Sums of squares for a spin-½ chain with XZX, XZ and ZX terms

Each site n ∈ ℤ has a spin ½, with Pauli matrices Xₙ, Yₙ, Zₙ, and

H = Σₙ [XₙZₙ₊₁Xₙ₊₂ − XₙZₙ₊₁ − ZₙXₙ₊₁].

Bound the ground-state energy per site, e, by writing H as a constant plus squares.

Bounds are rounded outwards (lower ones down, upper ones up), but values after ≈ are rounded to the nearest. Gaps come from the printed numbers.

Term by term, e ≥ −3. Anticommuting terms do better, with a term shared among its translates where that helps: (−0.5X₁Z₂ − 0.5X₂Z₃)² = 0.5 and (X₁Z₂X₃ − Z₃X₄)² = 2, so e ≥ −√0.5 − √2 ≥ −2.122.

A square A†A has a nonnegative mean, and a Pauli string's lies in [−1, 1]. Write ≃ for equality once summed over translates.
A = 6 + X₃ − 3X₁Z₂ − 2X₂Z₃ + 3X₂Z₃X₄ has A†A = 59 + 12X₃ − 12X₄ − 36X₁Z₂ − 24X₂Z₃ − 6X₁Z₂X₃ + 36X₂Z₃X₄ ≃ 59 − 60X₁Z₂ + 30X₁Z₂X₃.
B = 6 + X₂ − 2Z₂X₃ − 3Z₃X₄ + 3X₁Z₂X₃ has B†B = 59 − 12X₁ + 12X₂ − 24Z₂X₃ − 36Z₃X₄ + 36X₁Z₂X₃ − 6X₂Z₃X₄ ≃ 59 − 60Z₁X₂ + 30X₁Z₂X₃.
The summand of H is then ≃ (1/60) A†A + (1/60) B†B − 59/30, so e ≥ −59/30 ≈ −1.9667.

Matrix-product states of bond dimension χ give e ≤ −1.8938 (χ = 2) and −1.89485 (χ = 4 to 32). From its unrounded means, the best has ⟨A†A⟩ = 2.154 and ⟨B†B⟩ = 2.154. With their weights these contribute 0.0359 + 0.0359 = 0.0718, which up to rounding is its excess over −59/30. The best product state found has −1.50000, which puts the correlation energy at about 0.39485. Gaps to −1.89485 below are fractions of that.

A semidefinite program finds the best squares built from all strings, of limited length, in a window of sites, with leftover terms of H bounded by their size:

most factors | most sites spanned | window | strings | e ≥ | gap | time
1 | 1 | 4 | 13 | −3 | 280% | 0.01 s
1 | 1 | 12 | 37 | −3 | 280% | 0.02 s
2 | 2 | 4 | 40 | −1.917 | 5.6% | 0.03 s
2 | 2 | 10 | 112 | −1.9040 | 2.3% | 0.3 s
2 | 3 | 6 | 100 | −1.89582 | 0.25% | 0.2 s
3 | 3 | 4 | 112 | −1.906 | 2.8% | 0.1 s
3 | 3 | 6 | 208 | −1.89574 | 0.23% | 2 s
2 | 3 | 10 | 184 | −1.89513 | 0.071% | 2 s

So −1.89513 ≤ e ≤ −1.89485. The lower bound comes from the row (2, 3, 10), by a separate certificate that is not printed. The row (2, 3, 6) falls from −1.89582 to −1.8963 when the squares may not use Xₙ anywhere, −1.8962 without XₙXₙ₊₂, −1.8962 without Zₙ, −1.8961 without YₙXₙ₊₁, −1.8961 without XₙYₙ₊₁, −1.8960 without ZₙXₙ₊₁, −1.8960 without XₙZₙ₊₁ and −1.89586 without XₙXₙ₊₁. Other strings, which it uses no more than these, were not tested.

uncertified mean | best row's optimum | trial state
XₙZₙ₊₁Xₙ₊₂ | −0.725 | −0.726
XₙZₙ₊₁ | 0.585 | 0.585
ZₙXₙ₊₁ | 0.585 | 0.585